The best order of 7 unequal ions on a ring

7 classical particles move on a circle of radius 1: 3 of kind A (charge q = 1), 3 of kind B (charge q = 3) and 1 of kind C (charge q = 6). A pair at chord distance r adds qq′/r. Find the order in the ground state, and enclose its energy E₀.

Bounds, including the cost of other orders, are rounded outwards (lower ones down, upper ones up), and the closest rival's energy down and its slack up. Percentages come from the printed bounds.

Clusters first. Each pair is best off diametrically opposite, which gives AA 3 × 0.5, AB 9 × 1.5, AC 3 × 3, BB 3 × 4.5, BC 3 × 9. So E₀ ≥ 64.5. The sum of a triple's three such pair energies has the minimum (certified as below) AAA 1.732 (×1), AAB 3.954 (×9), AAC 7.158 (×3), ABB 8.437 (×9), ABC 14.895 (×9), BBB 15.588 (×1), BBC 25.733 (×3). Each pair lies in 5 triples, and dividing the total by 5 gives E₀ ≥ 72.31. The 35 clusters of 4, divided by 10, give 78.58. The 21 clusters of 5, divided by 10, give 83.94.

In a fixed cyclic order a pair's angle θ stays between 0 and 2π, and with r = 2 sin(θ/2) its energy has a second derivative of at least (1/8)qq′. Under shifts δ with Σqδ = 0, the pairs' Taylor terms ½ × (1/8)qq′(δ − δ′)² add up to (9/8)Σqδ², as Σq = 18. So trial angles with net torques G (per radian) bound their whole order by E ≥ E_trial − Σ (2/9)G²/q. Take ABABBAC at 0, 45.2, 89, 132.8, 193.7, 239.3, 299.7 degrees. For each later particle, a row gives the distance, the pair energy and the torque on that particle, each calculated from the angles.
A₁ | 0.769, 3.903248, 4.6885 | 1.402, 0.713359, 0.363 | 1.833, 1.636906, 0.3576 | 1.986, 1.510784, −0.0907 | 1.738, 0.575332, −0.1637 | 1.005, 5.972936, −5.1416
B₂ | 0.746, 4.021579, 5.002 | 1.384, 6.501545, 3.3899 | 1.925, 4.675542, 0.6593 | 1.985, 1.511427, −0.0935 | 1.592, 11.306504, −4.2988
A₃ | 0.746, 4.021579, 5.002 | 1.584, 1.894521, 0.7308 | 1.933, 0.517277, 0.0686 | 1.929, 3.110979, −0.427
B₄ | 1.014, 8.879483, 7.5522 | 1.603, 1.872066, 0.699 | 1.987, 9.059132, 0.5201
B₅ | 0.775, 3.870812, 4.6041 | 1.597, 11.269221, 4.246
A₆ | 1.006, 5.963978, 5.1236
particle | G | slack
A₁ | −0.0131 | 3.8×10⁻⁵
B₂ | 0.0296 | 6.5×10⁻⁵
A₃ | −0.0094 | 2.0×10⁻⁵
B₄ | −0.0218 | 3.5×10⁻⁵
B₅ | 0.0015 | 1.7×10⁻⁷
A₆ | −0.0091 | 1.8×10⁻⁵
C₇ | 0.0223 | 1.8×10⁻⁵
The rows' pair energies sum to 14.312565 + 28.016597 + 9.544356 + 19.810681 + 15.140033 + 5.963978. The minimum for ABABBAC is therefore in [92.78801, 92.78822].

trial for ABABBAC | lower | upper | gap/E₀
equal spacing | 84.3 | 94.0 | 10%
equilibrium rounded to 5° | 92.717 | 92.807 | 0.097%
equilibrium rounded to 1° | 92.770 | 92.791 | 0.023%
equilibrium rounded to 0.1° | 92.78801 | 92.78822 | 0.00023%
Measured from the final upper bound, the cluster bounds leave 30%, 22%, 15% and 9.5%.

The closest rival, AABBBAC, taken at 0, 29.7, 73, 134, 195.3, 240.9, 301.3, has the torques −0.014, 0.009, 0.015, −0.034, 0.007, 0.01, 0.007, so it can't go below its energy less its slack, 92.8454 − 0.0002 = 92.8452. Certifying all 10 orders (up to rotation and reflection) at their equilibria, in interval arithmetic, took 0.02 s.
rank | order | spacings, each to the nearest degree | E, at least
1 | ABABBAC | 45, 44, 44, 61, 46, 60, 60 | 92.78818
2 | AABBBAC | 30, 43, 61, 61, 46, 60, 59 | 92.8454
3 | ABABABC | 45, 44, 43, 44, 44, 80, 60 | 92.923
4 | AABBABC | 30, 43, 60, 44, 44, 79, 59 | 92.970
5 | AABABBC | 30, 43, 43, 44, 62, 80, 59 | 93.001
6 | AABBACB | 29, 43, 61, 46, 60, 79, 43 | 93.033
7 | AABACBB | 28, 42, 45, 60, 80, 61, 42 | 93.063
8 | AAABBBC | 29, 28, 42, 61, 62, 80, 58 | 93.133
9 | AABABCB | 28, 42, 43, 44, 80, 79, 43 | 93.177
10 | AAABBCB | 28, 28, 42, 61, 80, 79, 42 | 93.355
The first equilibrium's energy is at most 92.78819. So 92.78818 ≤ E₀ ≤ 92.78819, and the ground state is ABABBAC. Any inequivalent order costs at least 0.057 more, about 0.061% of E₀.